Bottom of the lowest band, from local energies, in a tetragonal lattice with space group P4₂bc

A particle in the infinite continuum has H = −∇² + V, where

V = C₁ + 0.8 C₂ − C₃
C₁ = sin 2z
C₂ = cos 2x cos z − cos 2y cos z
C₃ = sin 2x sin y − sin x sin 2y

The coordinates are the phases bᵢ·r of the cell's reciprocal basis, so ∇² = ∂x² + ∂y² + 0.75∂z², with energies in units of ħ²b₁²/2m. Reciprocal vectors G = (h, j, l) have integer entries, and |G|² = h² + j² + 0.75l². Bound the least energy E₀, which is measured from V's mean.

Bounds are rounded outwards (lower ones down, upper ones up). Percentages come from the printed numbers.

Term by term V ≥ −(1×1 + 0.8×2 + 1×2) = −4.6, and subdividing the cell proves V ≥ v = −2.94. To improve on E₀ ≥ −2.94, write H = (∇ + ∇S)†·(∇ + ∇S) + ε, with S real and periodic. Here ε = V + ∇²S − |∇S|² is the local energy of exp(−S). The first term is nonnegative and annihilates exp(−S), so min ε ≤ E₀ ≤ max ε (Barta).

Build S from C₁, C₂ and C₃. Each symmetrized wave C below has −∇²C = tC, so its coefficient in ∇Cᵢ·∇Cⱼ is that in CᵢCⱼ times (tᵢ + tⱼ − t)/2.

wave | t | size at most
C₁ | 3 | 1
C₂ | 4.75 | 2
C₃ | 5 | 2
C₄ = cos x cos y | 2 | 1
C₅ = cos 2z | 3 | 1
C₆ = cos 2x + cos 2y | 4 | 2
C₇ = cos 2x sin z − cos 2y sin z | 4.75 | 2
C₈ = sin 2x sin y cos z + sin x sin 2y cos z | 5.75 | 2
C₉ = cos 2x cos 2y | 8 | 1
C₁₀ = sin 2x sin y sin 2z − sin x sin 2y sin 2z | 8 | 2
C₁₁ = cos 3x cos y + cos x cos 3y | 10 | 2
C₁₂ = cos 2x sin 3z − cos 2y sin 3z | 10.75 | 2
C₁₃ = cos 2x cos 2y cos 2z | 11 | 1
C₁₄ = cos 4z | 12 | 1
C₁₅ = sin 3x sin 2y cos z + sin 2x sin 3y cos z | 13.75 | 2
C₁₆ = cos 4x + cos 4y | 16 | 2
C₁₇ = sin 4x sin y cos z + sin x sin 4y cos z | 17.75 | 2
C₁₈ = cos 3x cos 3y | 18 | 1
C₁₉ = cos 4x cos 2z + cos 4y cos 2z | 19 | 2
C₂₀ = cos 4x cos 2y + cos 2x cos 4y | 20 | 2

C₁² = 1/2 − (1/2) C₁₄, so |∇C₁|² = 3/2 + (3/2) C₁₄
C₁C₂ = (1/2) C₇ + (1/2) C₁₂, so ∇C₁·∇C₂ = (3/4) C₇ − (3/4) C₁₂
C₁C₃ = C₁₀, so ∇C₁·∇C₃ = 0
C₂² = 1/2 + (1/2) C₅ − C₉ − C₁₃ + (1/4) C₁₆ + (1/4) C₁₉, so |∇C₂|² = 19/8 + (13/8) C₅ − (3/4) C₉ + (3/4) C₁₃ − (13/16) C₁₆ − (19/16) C₁₉
C₂C₃ = (1/2) C₈ − (1/2) C₁₅ + (1/2) C₁₇, so ∇C₂·∇C₃ = C₈ + C₁₅ − 2 C₁₇
C₃² = 1/2 − (1/2) C₄ − (1/4) C₆ + (1/2) C₁₁ − (1/4) C₁₆ − (1/2) C₁₈ + (1/4) C₂₀, so |∇C₃|² = 5/2 − 2 C₄ − (3/4) C₆ + (3/4) C₁₆ + 2 C₁₈ − (5/4) C₂₀

For S = s₁C₁ + s₂C₂ + s₃C₃, ε has mean −1.5 s₁² − 2.375 s₂² − 2.5 s₃², and its terms include C₁ times 1 − 3 s₁, C₂ times 0.8 − 4.75 s₂ and C₃ times −1 − 5 s₃.

The coefficients 1/3, 16/95 and −0.2 would make ∇²S cancel V. Tuned for a term-by-term estimate, S = 0.33 C₁ + 0.16 C₂ − 0.2 C₃ gives
ε = −0.32415 + 0.01 C₁ + 0.04 C₂ + 0.08 C₄ − 0.0416 C₅ + 0.03 C₆ − 0.0792 C₇ + 0.064 C₈ + 0.0192 C₉ + 0.0792 C₁₂ − 0.0192 C₁₃ − 0.16335 C₁₄ + 0.064 C₁₅ − 0.0092 C₁₆ − 0.128 C₁₇ − 0.08 C₁₈ + 0.0304 C₁₉ + 0.05 C₂₀.
The waves add up to at most 1.5614 in size, so E₀ ≥ −1.886.

Tuned for the true minimum, S = 0.26 C₁ + 0.14 C₂ − 0.17 C₃ gives
ε = −0.2202 + 0.22 C₁ + 0.135 C₂ − 0.15 C₃ + 0.0578 C₄ − 0.03185 C₅ + 0.021675 C₆ − 0.0546 C₇ + 0.0476 C₈ + 0.0147 C₉ + 0.0546 C₁₂ − 0.0147 C₁₃ − 0.1014 C₁₄ + 0.0476 C₁₅ − 0.00575 C₁₆ − 0.0952 C₁₇ − 0.0578 C₁₈ + 0.023275 C₁₉ + 0.036125 C₂₀.
Subdivision proves −0.745 ≤ ε ≤ 0.53 everywhere.

Since min ε is concave in S, it can be maximized numerically, and then proved by subdivision. The listed waves join S in order of their terms' sizes in the last ε above. The shortfall is measured from the upper end of −0.3278 ≤ E₀ ≤ −0.3277, which Ritz's method and a Schur complement give in 470 fully symmetric functions (the ground state is positive, so it has that symmetry).

waves in S | rounded coefficients of C₁, C₂, C₃ | E₀ ≥ | relative shortfall | time
C₁, C₂ and C₃ | 0.26, 0.13, −0.17 | −0.745 | 127% | 0.1 s
+ C₇, C₁₇ | 0.26, 0.15, −0.18 | −0.643 | 96% | 0.2 s
+ C₈, C₁₂, C₁₄ | 0.31, 0.16, −0.19 | −0.517 | 58% | 0.9 s
+ C₄, C₁₅, C₁₈, C₁₉, C₂₀ | 0.31, 0.16, −0.20 | −0.434 | 32% | 3.8 s
+ C₅, C₆, C₉, C₁₀, C₁₁, C₁₃, C₁₆ | 0.31, 0.16, −0.20 | −0.390 | 19% | 0.8 s
+ 20 more from the previous row's ε | 0.32, 0.17, −0.20 | −0.360 | 9.9% | 2.3 s

The dual of the first row minimizes the energy over densities subject only to the uncertainty relation ⟨−∇²⟩ ≥ (9/4) ⟨C₁⟩²/⟨3/2 + (3/2) C₁₄⟩ and those for other mixtures of C₁, C₂ and C₃. These means are uncertified:

mean of | relaxed density | ground state
C₁ | −0.42 | −0.31
C₂ | −0.48 | −0.17
C₃ | 0.46 | 0.20
−∇² | 0.51 | 0.32

Second-order perturbation theory gives −1²×(1/2)/3 − 0.8²×(1/2)/4.75 − 1²×(1/2)/5 ≈ −0.3340, which is provably too low, by about 1.9% of |E₀|.